Charge transfer with three strictly correlated electrons on 7 sites of a square lattice

A finite lattice model has three electrons, at most one per site. The sites are A (0,0), B (0,1), C (4,0), D (5,0), E (6,0), F (4,1), G (5,1):

  A       C D E
  B       F G

The Coulomb pair energy 60/r is rounded to w = 60, 42, 30, 27, 15, 15, 12, 12, 10, 10 at squared distances r² = 1, 2, 4, 5, 16, 17, 25, 26, 36, 37. For 0 ≤ x ≤ 0.8 the mean occupations are ρ = A 0.8 − x, B 0.3, C 0.3, D 0.8 − x, E 0.2 + x, F x, G 0.6. A plan is a mixture of configurations (lists of occupied sites) with these means, and V(x) is the least mean repulsion of any plan.

The pair energies are
   B  C  D  E  F  G
A 60 15 12 10 15 12
B    15 12 10 15 12
C       60 30 60 42
D          60 42 60
E             27 42
F                60

Lower bounds. For a potential u on the sites, let c be the least of repulsion minus summed u over the 35 configurations. Averaging over a plan gives V(x) ≥ c + Σ u_i ρ_i(x), a line of slope u_E + u_F − u_A − u_D. Each u below is optimal at the stated x, and a configuration that attains c is in brackets.
1. At x = 0, u = (15, 15, 18, 33, 1, 0, 15) has c = 84 − 63 = 21 (ABD) and Σuρ = 57.5 − 47x, so V ≥ 78.5 − 47x.
2. At x = 0.8, u = (0, 0, 65, 77, 60, 80, 77) has c = 69 − 157 = −88 (ADF) and Σuρ = 139.3 + 63x, so V ≥ 51.3 + 63x.
3. Lines 1 and 2 cross at x ≈ 0.25, where u = (0, 0, 50, 65, 45, 44, 59) has c = 55 − 95 = −40 (ACE) and Σuρ = 111.4 + 24x, so V ≥ 71.4 + 24x.
4. Lines 2 and 3 cross at x ≈ 0.52, where u = (0, 0, 50, 77, 60, 65, 77) has c = 69 − 142 = −73 (ADF) and Σuρ = 134.8 + 48x, so V ≥ 61.8 + 48x.

Upper bounds. At both ends, and wherever the highest line changes, a plan attains it:
x = 0: 0.4 ADG + 0.2 ACE + 0.2 BDG + 0.1 ABD + 0.1 ACD costs 0.4·84 + 0.2·55 + 0.2·84 + 0.1·84 + 0.1·87 = 78.5.
Lines 1 and 3, x = 7.1/71 = 0.1: 0.3 ACE + 0.3 ADG + 0.3 BDG + 0.1 ADF costs 0.3·55 + 0.3·84 + 0.3·84 + 0.1·69 = 73.8.
Lines 3 and 4, x = 9.6/24 = 0.4: 0.3 AEG + 0.3 BDF + 0.3 CEG + 0.1 ADF costs 0.3·64 + 0.3·69 + 0.3·114 + 0.1·69 = 81.
Lines 4 and 2, x = 10.5/15 = 0.7: 0.3 BEF + 0.3 CEG + 0.3 EFG + 0.1 ADF costs 0.3·52 + 0.3·114 + 0.3·129 + 0.1·69 = 95.4.
x = 0.8: 0.4 EFG + 0.3 BEF + 0.2 CEG + 0.1 CEF costs 0.4·129 + 0.3·52 + 0.2·114 + 0.1·117 = 101.7.
Mixing neighbouring plans attains it in between, so V is exact throughout. Its greatest sag below its end-to-end chord is 9.1, and relative to that the largest gap was 115% with 2 lines and 30% with 3.

At a kink two potentials are optimal, so their difference stops a combination of counts n from fluctuating:
x | slope | in every optimal plan
0.1 | −47 → 24 | 59n(AB) + 12n(CD) = 71
0.4 | 24 → 48 | 7n(F) + 6n(G) + 5n(E) + 4n(D) = 11, and also n(DG) = 1
0.7 | 48 → 63 | n(CF) = 1
For any bias b between −47 and 24, V(x) − bx is least at x = 0.1.